The mixture A₄B₂ in a one-dimensional trap, with contact forces

Four bosons A of mass 4 and two bosons B of mass 1 move in ℝ, each with p²/2m + ½mx² (ħ = ω = 1). A pair at distance r has V = 0.25δ(r) for AA, V = δ(r) for AB and V = −0.5δ(r) for BB. E is the ground-state energy.

Bounds, including those on the pairs' levels, are rounded outwards (lower ones down, upper ones up). The gap and percentages come from the printed numbers.

The total mass is 16 + 2 = 18. Post's identity makes H − 1/2 a sum of pair terms ½wp² + ½kr² + V, with k = mm′/18 and w = (m + m′)²/(18mm′). For gδ(r) the lowest level is η√(wk), where 2Γ(¾ − η/2)/Γ(¼ − η/2) = −γ and γ = g/(w³k)^¼.
pair | number | k | w | √(wk) | γ | η | level ≥
AA | 6 | 8/9 | 2/9 | 0.4444 | 0.7955 | 0.8347 | 0.3709
AB | 8 | 2/9 | 25/72 | 0.27778 | 3.220 | 1.20556 | 0.3348
BB | 1 | 1/18 | 2/9 | 0.1111 | −3.18198 | −5.0382 | −0.5598
So E ≥ 0.5 + 6 × 0.3709 + 8 × 0.3348 − 0.5598 = 4.8440.

The internal kinetic energy of A₄ and B₂ can be reshared, since any normalized mix of pᵢ − P/N, pⱼ − P′/N′ and two species' relative momentum is conjugate to r, with P and P′ their total momenta. A share s from N bosons of total mass M gives like pairs w = 4s/M, and n unlike pairs √w = Σ√(s(N − 1)²/Mn) + √((M + M′)²/18MM′n). A gives 0.73 (was 8/9) to AA and 0.27 (was 1/9) to AB; B gives 0.61 (was 8/9) to AB and 0.39 (was 1/9) to BB (20 ms to optimize).
pair | w, rounded down | √(wk) | γ | η | level ≥
AA | 0.73 × 1/4 ≥ 0.18250 | 0.4028 | 0.9221 | 0.8716 | 0.3510
AB | [√(0.27 × 9/128) + √(0.61 × 1/16) + √(9/128)]² ≥ 0.35784 | 0.2820 | 3.148 | 1.2003 | 0.3384
BB | 0.39 × 2 ≥ 0.78000 | 0.20817 | −1.240844 | −0.64895 | −0.1351
Now E ≥ 0.5 + 6 × 0.3510 + 8 × 0.3384 − 0.1351 = 5.1781.

From above take exp(−½Σar²), with a = 0.64 for AA, 0.062 for AB and 0.18 for BB. A pair has ⟨r²⟩ = (1/2)R and ⟨δ⟩ = 1/√(πR), where R is its resistance in a network of conductances a. Modes within A have stiffness 4 × 0.64 + 2 × 0.062 = 2.684 and within B have stiffness 4 × 0.062 + 2 × 0.18 = 0.608. Energies are rounded up.
pair | R | (1/4)a(1/m + 1/m′) | (1/4)kR | ⟨V⟩ | all such pairs
AA | 2/2.684 ≈ 0.7452 | 0.0800 | 0.1656 | 0.1634 | 2.4540
AB | (3/4)/2.684 + (1/2)/0.608 + 1/0.4960 ≈ 3.118 | 0.0194 | 0.1733 | 0.3196 | 4.0984
BB | 2/0.608 ≈ 3.289 | 0.0900 | 0.0457 | −0.1555 | −0.0198
With the centre of mass, E ≤ 7.0326.

So 5.1781 ≤ E ≤ 7.0326. The gap 1.8545 is 50% of the trial state's Σ|⟨V⟩| = 3.69, and resharing closed 15% of Post's. Gaussians of the unrounded widths overshoot the reshared levels by totals of 0.2354 for AA, 1.4655 for AB and 0.0846 for BB, leaving 0.0690 for the trial state's extra kinetic energy and rounding. Repulsion wins, as E is above the free 3.

Changing only AB gives:
V for AB | A's share to AB | Post | reshared | upper
−δ(r) | 0.84 | −9.303 | −5.785 | −2.050
0.5δ(r) | 0.18 | 4.440 | 4.781 | 5.641
2δ(r) | 0.37 | 5.136 | 5.496 | 9.310